Lowest level of a polyomino of 14 squares with free and hard walls

· A · · · · ·
· B C D E F G
· H I J · · ·
K L M · · · ·
· · N · · · ·

In the union of these 14 unit squares, a particle has the energy ∫|∇ψ|² + ∮αψ², so that ∂ψ/∂n + αψ = 0 on the boundary. Here α = ∞ (hard, ψ = 0) along the top of CDEFG; and α = 0 (free, or Neumann) on every other wall. Bound the lowest eigenvalue λ, in the continuum. How does λ respond to a change of one wall?

Bounds are rounded outwards (lower ones down, upper ones up). Gaps come from the printed bounds.

Along a straight run of squares, the energy per unit probability is at least the lowest level of an interval with the same length and end coefficients.

direction | runs | length | α at the ends | level ≥
along x | A, N | 1 | 0, 0 | 0
along x | BCDEFG | 6 | 0, 0 | 0
along x | HIJ, KLM | 3 | 0, 0 | 0
along y | ABHL | 4 | 0, 0 | 0
along y | CIMN | 4 | 0, ∞ | 0.154
along y | DJ | 2 | 0, ∞ | 0.616
along y | E, F, G | 1 | 0, ∞ | 2.467
along y | K | 1 | 0, 0 | 0

No square's two runs are cheaper than A's, so slicing gives only λ ≥ 0.

From above, try a piecewise bilinear ψ with these corner values:

 ·  2  3  ·  ·  ·  ·  ·
 ·  4  0  0  0  0  0  0
 ·  9  8  6  4  1  0  0
20 17 14 11  7  ·  ·  ·
19 19 18 18  ·  ·  ·  ·
 ·  · 20 20  ·  ·  ·  ·

Summed over A to N, ∫|∇ψ|² = (40 + 300 + 304 + 160 + 60 + 4 + 0 + 322 + 220 + 154 + 24 + 82 + 204 + 24)/6 = 949/3 and ∫ψ² = (196 + 1140 + 592 + 304 + 84 + 4 + 0 + 5344 + 3532 + 1840 + 12666 + 10444 + 8472 + 13008)/36 = 28813/18. So λ ≤ 5694/28813 ≤ 0.1977.

Hersch's method gives each shared edge its own number p, and adds p∫ψ² over that edge to the energy on one side and −p∫ψ² on the other, which changes nothing in total. Each square then separates into intervals with these Robin coefficients at their ends (α at walls), and λ is at least the lowest square's level. The table gives each interval's two coefficients and its ground state, with rounded constants and coordinates measured within the square, and adds up the exact levels, each rounded down.

square | x ends: ground state | y ends: ground state | level ≥
A | (0, 0): 1 | (0.15, 0): cos(0.378(1−y)) | 0.142
B | (0, 0.93): cos(0.838x) | (−0.37, −0.15): cosh(0.747(1−y) − 0.20) | 0.701 − 0.558 = 0.143
C | (−0.93, 0.33): cosh(1.06(1−x) + 0.32) | (−0.54, ∞): sin(1.12(1−y)) | −1.115 + 1.259 = 0.144
D | (−0.33, 1.52): sin(0.699(1−x) + 0.43) | (−1.11, ∞): sinh(0.581(1−y)) | 0.488 − 0.338 = 0.150
E | (−1.52, 1.51): cosh(1.52(1−x) + 2.8) | (0, ∞): cos(πy/2) | −2.312 + 2.467 = 0.155
F | (−1.51, 1.38): cosh(1.52(1−x) + 1.5) | (0, ∞): cos(πy/2) | −2.301 + 2.467 = 0.166
G | (−1.38, 0): cosh(1.52(1−x)) | (0, ∞): cos(πy/2) | −2.308 + 2.467 = 0.159
H | (0, 0.18): cos(0.412x) | (−0.29, 0.37): sinh(0.163(1−y) + 0.47) | 0.169 − 0.027 = 0.142
I | (−0.18, 0.54): cos(0.484x + 0.36) | (−0.41, 0.54): sinh(0.296(1−y) + 0.62) | 0.234 − 0.088 = 0.146
J | (−0.54, 0): cosh(0.808(1−x)) | (0, 1.11): cos(0.893y) | −0.653 + 0.797 = 0.144
K | (0, 0.15): cos(0.378x) | (0, 0): 1 | 0.142
L | (−0.15, 0.04): cosh(0.347(1−x) + 0.12) | (0, 0.29): cos(0.514y) | −0.121 + 0.264 = 0.143
M | (−0.04, 0): cosh(0.201(1−x)) | (−0.15, 0.41): cos(0.427y + 0.34) | −0.041 + 0.182 = 0.141
N | (0, 0): 1 | (0, 0.15): cos(0.378y) | 0.142

Hence λ ≥ 0.141, set by M. Subdividing tightens this. Each row below uses the optimal p on its grid for the lower bound, and Rayleigh–Ritz with piecewise biquadratic functions for the upper one. Graded parts grow as 1:3:5:… from both ends.

parts per side | numbers p | functions | lower | upper | gap/upper | time
1 | 16 | 70 | 0.143 | 0.179 | 20% | 10 ms
2 equal | 88 | 252 | 0.153 | 0.176 | 13% | 20 ms
4 graded | 400 | 952 | 0.1630 | 0.1721 | 5.3% | 0.1 s
8 graded | 1696 | 3696 | 0.1670 | 0.1707 | 2.2% | 0.2 s
16 graded | 6976 | 14560 | 0.1687 | 0.1702 | 0.88% | 0.9 s

With a single wall changed, the same two methods give these enclosures of λ, for six of the 14 walls.

wall | α | lower | upper
right of G | 0 → ∞ | 0.1682 | 0.1704
right of MN | 0 → ∞ | 0.4166 | 0.4239
right of A | 0 → ∞ | 0.1829 | 0.1832
left of N | 0 → ∞ | 0.370 | 0.384
top of A | 0 → ∞ | 0.1805 | 0.1814
left of ABH | 0 → ∞ | 0.3804 | 0.3893